Temple's bound by hand for the lowest Pᵉ level of charges −1, −1, +3 with masses 5, 1, 20

Particles 1, 2 and 3 have charges −1, −1, +3 and masses 5, 1, 20, and move in continuous space. With ħ = 1,
H = p₁²/10 + p₂²/2 + p₃²/40 − 3/r₁ − 3/r₂ + 1/r₁₂,
where r₁ and r₂ are measured from particle 3 and p₃ = −p₁ − p₂.
The Pᵉ sector has L = 1 and even parity. It has no s orbitals, so its continuum starts at E∞ = −4.5, the 2p energy of the pair (1, 3), whose reduced mass is 4. Enclose its lowest level E₁ with a single exponential, relative to the binding energy B = E∞ − E₁.

Bounds are rounded outwards (lower ones down, upper ones up). Gaps and the final percentages come from the printed numbers.

Removing the recoil. Particle 3's kinetic energy and a share of particle 1's attraction form a hydrogenic problem, with no s wave in this sector, so p₃²/40 − 0.6/r₁ ≥ −20 × 0.6²/8. That leaves an atom with a fixed centre:
H ≥ H′ = p₁²/10 + p₂²/2 − 2.4/r₁ − 3/r₂ + 1/r₁₂ − 0.9

The next level. Removing the positive term 1/r₁₂ lowers the first levels to −5.625 (2p2p), −5 (2p3p), −4.78125 (2p4p) and −4.68 (2p5p). On 2p2p, 2p3p and 2p4p, r₁₂ has the matrix D ≈ [1.727, −0.5756, −0.2388; −0.5756, 4.194, −1.246; −0.2388, −1.246, 7.682], and by Cauchy–Schwarz 1/r₁₂ is at least the operator that is D⁻¹ on them and 0 elsewhere (Bazley's projection). Adding D⁻¹ to their energies gives [−5.00963, 0.09470, 0.03449; 0.09470, −4.73492, 0.04594; 0.03449, 0.04594, −4.64255], with eigenvalues −5.0401, −4.7363 and −4.6108. 2p5p and the higher states stay put, so, rounding down, E₂ ≥ −4.737. With no level in between, (H − E₁)(H + 4.737) ≥ 0, which is Temple's E₁ ≥ ⟨H⟩ − σ²/(−4.737 − ⟨H⟩) for a state with ⟨H⟩ < −4.737 and variance σ².

An uncorrelated function. Take φ = A exp(−6r₁ − 0.9r₂), with wⱼ = xⱼ + iyⱼ, A = w₁z₂ − z₁w₂ and θᵢ the angle at particle i:
Hφ/φ = −4.92525 − 1.11/r₂ + 1/r₁₂ − 0.27 cos θ₃.
Here ⟨1/r₂⟩ = 0.45, ⟨1/r₁₂⟩ ≈ 0.4407206 and ⟨cos θ₃⟩ = 0, so ⟨H⟩ ≈ −4.9252500 − 0.4995000 + 0.4407206 = −4.9840294, which rounds up to −4.98402. Also ⟨1/r₁₂²⟩ ≈ 0.2550822, ⟨1/r₂²⟩ = 0.27, ⟨1/(r₂r₁₂)⟩ ≈ 0.2578084, ⟨cos² θ₃⟩ = 0.2 and ⟨cos θ₃/r₁₂⟩ ≈ 0.01982803. The covariances of 1/r₂, 1/r₁₂ and cos θ₃ are
[0.067500, 0.059484, 0; 0.059484, 0.060848, 0.019828; 0, 0.019828, 0.20000].
Weighted by the coefficients in Hφ/φ, the diagonal gives 0.083167 + 0.060848 + 0.014580 and the cross terms −0.142762, so σ² ≈ 0.01583. Subtracting 0.01583/0.24702 gives −5.0482 ≤ E₁ ≤ −4.98402.

A correlated function. Take φ = A exp(−6r₁ − 0.9r₂ − 0.05r₁₂):
Hφ/φ = −4.92675 − 1.11/r₂ + 1.12/r₁₂ − 0.06 cos θ₁ − 0.045 cos θ₂ − 0.27 cos θ₃.
Here ⟨1/r₂⟩ ≈ 0.47443, ⟨1/r₁₂⟩ ≈ 0.46475, ⟨cos θ₁⟩ ≈ 0.14658, ⟨cos θ₂⟩ ≈ 0.97723 and ⟨cos θ₃⟩ ≈ 0.0081436, so ⟨H⟩ ≈ −4.92675 − 0.52662 + 0.52052 − 0.00879 − 0.04398 − 0.00220 = −4.98782, which rounds up to −4.9878. The covariances of 1/r₂, 1/r₁₂, cos θ₁, cos θ₂ and cos θ₃ are
[0.07476, 0.06554, 0.02185, −0.008033, −6.694e-5; 0.06554, 0.06754, −0.001114, −0.007428, 0.02185; 0.02185, −0.001114, 0.1968, −0.002476, −0.1909; −0.008033, −0.007428, −0.002476, 0.002230, −0.002678; −6.694e-5, 0.02185, −0.1909, −0.002678, 0.2002].
Weighted by the coefficients in Hφ/φ, the diagonal gives 0.09211 + 0.08472 + 0.00071 + 0.000005 + 0.01459 and the cross terms −0.17947, so σ² ≈ 0.01267. Subtracting 0.01267/0.2508 gives −5.0384 ≤ E₁ ≤ −4.9878.

For scale, a separate calculation with 111 Hylleraas terms gives −4.9901465 ≤ E₁ ≤ −4.9901446, whose upper end gives B ≈ 0.490. These are several choices of exp(−αr₁ − βr₂ + γr₁₂), some tuned on a coarse grid:
choice | α, β, γ | E₁ ≤ | σ² | E₁ ≥ | gap/B
hydrogenic | 6, 10/7, 0 | −4.8909 | 0.136 | −5.775 | 1.8
tuned for ⟨H⟩ at γ = 0 | 6, 1, 0 | −4.98752 | 0.01563 | −5.0500 | 0.13
tuned for Temple at γ = 0 | 6, 0.9, 0 | −4.98402 | 0.01583 | −5.0482 | 0.13
tuned for ⟨H⟩ | 6, 0.9, −0.1 | −4.98849 | 0.01405 | −5.0444 | 0.11
tuned for Temple | 6, 0.9, −0.05 | −4.9878 | 0.01267 | −5.0384 | 0.10
exact cusps | 6, 10/7, 5/12 | −4.95085 | 0.1634 | −5.715 | 1.6

One more term, ψ = (1 + t f) A exp(−6r₁ − 0.9r₂ − 0.05r₁₂), with t chosen for the lower bound:
f | t | E₁ ≤ | σ² | E₁ ≥ | gap/B
r₁₂² | −0.0077 | −4.9884 | 0.01147 | −5.0341 | 0.093
r₁r₂ cos θ₃ | 0.025 | −4.9883 | 0.00993 | −5.0279 | 0.081
r₂² | 0.055 | −4.9591 | 0.01502 | −5.0268 | 0.14
The table leaves out f = r₁₂, (r₁ − r₂)², r₁r₂, r₁, r₂ and (r₁₂ − r₂), each of which removes under 3% of the lower bound's error. For f = r₂², in Lehmann's form, E₁ ≥ −4.737 + ‖(H + 4.737)ψ‖²/⟨ψ|H + 4.737|ψ⟩ ≈ −4.737 − (0.07558 + 1.058t + 4.852t²)/(0.2508 + 4.015t + 13.43t²), which at t = 0.055 is at least −5.0268.

Measured from −4.9901446, that function's upper bound is 6.3% of B higher and its lower bound 7.5% lower, against 130% without repulsion. Bazley's small matrix itself gives E₁ ≥ −5.041, which is 10% lower.